Temple's inequality by Wick ordering in two dimensions

(a) A particle in two dimensions has H = −∇² + V with V = x⁴/4 + x²y²/4 + y⁴/4 + x² (ħ²/2m = 1). E₀ is its lowest energy. Enclose E₀ from the mean and variance of H in a Gaussian.
(b) As in (a), with V = x⁴/4 + x²y² + y⁴/4 + x².

Bounds are rounded outwards (lower ones down, upper ones up), and energy variances are rounded up. Gaps and percentages come from the rounded numbers as printed.

(a) The ground state is unchanged by every reversal of coordinates that keeps V; let E₁ be the next such level. With V₀ = x² + y²,
  V − V₀ = (1/4)(x² + y²/2 − 1)² + (3/16)(y² − 2)² + x²/2 − 1
V₀'s first such excited state is the one that grows as x² times its Gaussian, at 1 + 1 + 2 + 2 = 6, so E₁ ≥ 6 − 1 = 5 = ρ. If E₁ ≥ ρ, then (H − E₀)(H − ρ) ≥ 0, so a state of mean energy η < ρ and variance σ² gives Temple's bounds η − σ²/(ρ − η) ≤ E₀ ≤ η.

If a Gaussian φ² gives x the variance α, the Wick powers :x²: = x² − α, :x³: = x³ − 3αx and :x⁴: = x⁴ − 6αx² + 3α² are orthogonal, with ⟨(:xⁿ:)²⟩ = n!αⁿ. Mixed powers are their products. In them, the constant term of Hφ/φ is η and the rest gives σ².

Take φ = e^(−x²/2 − y²/2), with variances (1/2, 1/2). Then
  Hφ/φ = x⁴/4 + x²y²/4 + y⁴/4 − y² + 2
    = (1/4):x⁴: + (1/4):x²y²: + (1/4):y⁴: + (7/8):x²: − (1/8):y²: + 31/16
  σ² = (1/4)²(3/2) + (1/4)²(1/4) + (1/4)²(3/2) + (7/8)²(1/2) + (1/8)²(1/2) ≤ 0.594
with 64% of that from :x²:. So η = 31/16 and E₀ ≥ 31/16 − 0.594/(5 − 31/16) > 1.743.

Take φ = e^(−2x²/3 − y²/2), with variances (3/8, 1/2). Then
  Hφ/φ = x⁴/4 + x²y²/4 + y⁴/4 − 7x²/9 − y² + 7/3
    = (1/4):x⁴: + (1/4):x²y²: + (1/4):y⁴: − (13/144):x²: − (5/32):y²: + 1445/768
  σ² = (1/4)²(243/512) + (1/4)²(9/64) + (1/4)²(3/2) + (13/144)²(9/32) + (5/32)²(1/2) ≤ 0.147
with 64% of that from :y⁴:. So η = 1445/768 and E₀ ≥ 1445/768 − 0.147/(5 − 1445/768) > 1.834.

So 1.834 ≤ E₀ ≤ 1.882, a gap of 2.6% of the zero-point energy. Numerically (uncertified) E₀ ≈ 1.8641. On the same scale the lower bounds 1.743 and 1.834 miss it by 6.5% and 1.6%, and the upper bounds 1.938 and 1.882 by 4.0% and 0.96%.

(b) With V₀ = 16x²/9 + y²,
  V − V₀ = (1/4)(x² + 2y²/3 − 14/9)² + (5/36)(y² − 26/15)² + 2x²y²/3 − 46/45
V₀'s first such excited state is the one that grows as y² times its Gaussian, at 4/3 + 1 + 2 + 2 = 19/3, so E₁ ≥ 19/3 − 46/45 > 53/10 = ρ.

Take φ = e^(−x² − y²/2), with variances (1/4, 1/2). Then
  Hφ/φ = x⁴/4 + x²y² + y⁴/4 − 3x² − y² + 3
    = (1/4):x⁴: + :x²y²: + (1/4):y⁴: − (17/8):x²: + 135/64
  σ² = (1/4)²(3/32) + (1/16) + (1/4)²(3/2) + (17/8)²(1/8) ≤ 0.727
with 78% of that from :x²:. So η = 135/64 and E₀ ≥ 135/64 − 0.727/(53/10 − 135/64) > 1.881.

Take φ = e^(−3x²/4 − y²/2), with variances (1/3, 1/2). Then
  Hφ/φ = x⁴/4 + x²y² + y⁴/4 − 5x²/4 − y² + 5/2
    = (1/4):x⁴: + :x²y²: + (1/4):y⁴: − (1/4):x²: + (1/12):y²: + 97/48
  σ² = (1/4)²(8/27) + (1/9) + (1/4)²(3/2) + (1/4)²(2/9) + (1/12)²(1/2) ≤ 0.241
with 46% of that from :x²y²:. So η = 97/48 and E₀ ≥ 97/48 − 0.241/(53/10 − 97/48) > 1.947.

So 1.947 ≤ E₀ ≤ 2.021, a gap of 3.7% of the zero-point energy. Numerically (uncertified) E₀ ≈ 2.0000. On the same scale the lower bounds 1.881 and 1.947 miss it by 6.0% and 2.7%, and the upper bounds 2.110 and 2.021 by 5.5% and 1.1%.